The best order of 6 unequal parallel dipoles in a quartic well

6 classical particles move on the x axis: 3 of kind A (moment q = 2, trap energy 0.5x⁴), 1 of kind B (moment q = 3, trap energy 0.75x⁴) and 2 of kind C (moment q = 6, trap energy 1.5x⁴). A pair at distance r adds qq′/r³. Find the order in the ground state, and enclose its energy E₀.

Bounds, including the cost of other orders, are rounded outwards (lower ones down, upper ones up), and the closest rival's energy down and its slack up. Percentages come from the printed bounds.

In a fixed order each pair energy is convex in x′ − x, so it lies above its tangent at trial positions, a constant force 3qq′/r⁴. The particles then decouple. With G the net force on one from the others, minimizing qx⁴/4 − Gx gives E ≥ E_trial − Σ [qx⁴/4 − Gx + ¾(G⁴/q)^(1/3)] for that whole order. Take AACBCA at −2.548, −1.747, −0.762, 0.32, 1.401, 2.461. For each later particle, a row gives the distance, the pair energy and the force on that particle.
A₁ | 0.801, 7.7833, 29.151 | 1.786, 2.1064, 3.538 | 2.868, 0.2543, 0.266 | 3.949, 0.1949, 0.148 | 5.009, 0.0318, 0.019
A₂ | 0.985, 12.5566, 38.243 | 2.067, 0.6794, 0.986 | 3.148, 0.3847, 0.367 | 4.208, 0.0537, 0.038
C₃ | 1.082, 14.2099, 39.399 | 2.163, 3.5574, 4.934 | 3.223, 0.3584, 0.334
B₄ | 1.081, 14.2494, 39.545 | 2.141, 0.6114, 0.857
C₅ | 1.06, 10.0754, 28.515
particle | G | qx³ | slack
A₁ | −33.122 | −33.085 | 1.8×10⁻⁵
A₂ | −10.483 | −10.664 | 0.00090
C₃ | −2.886 | −2.655 | 0.0025
B₄ | 0.249 | 0.098 | 0.0096
C₅ | 16.479 | 16.499 | 5.8×10⁻⁶
A₆ | 29.763 | 29.81 | 3.1×10⁻⁵
The rows' pair energies sum to 10.3707 + 13.6744 + 18.1257 + 14.8608 + 10.0754, and the trap adds 50.3656. The minimum for AACBCA is therefore in [117.459, 117.473].

trial for AACBCA | lower | upper | gap/E₀
equal spacing 1 from −2.6, matched to the equilibrium | 92 | 122 | 26%
equilibrium rounded to 0.1 | 78 | 119 | 35%
equilibrium rounded to 0.01 | 117.32 | 117.48 | 0.14%
equilibrium rounded to 0.001 | 117.459 | 117.473 | 0.012%

The closest rival, ABCACA, taken at −2.528, −1.644, −0.574, 0.417, 1.406, 2.464, has the unbalanced forces 0.038, −0.076, 0.025, 0.026, 0.022, 0.001, so it can't go below its energy less its slack, 117.5487 − 0.0006 = 117.5481. Certifying all 30 orders (up to reflection) at their equilibria, in interval arithmetic, took 0.06 s. The table has the lowest 14 and the highest two.
rank | order | spacings | E, at least
1 | AACBCA | 0.80, 0.98, 1.08, 1.08, 1.06 | 117.47238
2 | ABCACA | 0.88, 1.07, 0.99, 0.99, 1.06 | 117.5487
3 | AACCBA | 0.81, 0.99, 1.27, 1.08, 0.89 | 117.842
4 | ACABCA | 1.05, 0.97, 0.83, 1.06, 1.05 | 118.271
5 | AABCCA | 0.80, 0.83, 1.07, 1.26, 1.06 | 118.91
6 | ABACCA | 0.88, 0.83, 0.98, 1.26, 1.06 | 118.92
7 | AACACB | 0.80, 0.98, 0.99, 0.99, 1.11 | 119.31
8 | ACACAB | 1.05, 0.98, 0.98, 0.97, 0.85 | 119.92
9 | AACCAB | 0.80, 0.99, 1.27, 0.98, 0.86 | 120.11
10 | ACAACB | 1.05, 0.96, 0.75, 0.97, 1.10 | 120.68
11 | AAACCB | 0.79, 0.75, 0.97, 1.26, 1.11 | 121.38
12 | ACCAAB | 1.05, 1.25, 0.97, 0.75, 0.84 | 121.82
13 | AACABC | 0.79, 0.97, 0.96, 0.82, 1.06 | 124.65
14 | AACBAC | 0.79, 0.97, 1.05, 0.82, 0.97 | 124.70
29 | CAABAC | 0.94, 0.72, 0.78, 0.79, 0.94 | 135.31
30 | CAAABC | 0.93, 0.71, 0.71, 0.78, 1.02 | 135.97
The first equilibrium's energy is at most 117.47239. So 117.47238 ≤ E₀ ≤ 117.47239, and the ground state is AACBCA. Any inequivalent order costs at least 0.076 more, about 0.065% of E₀.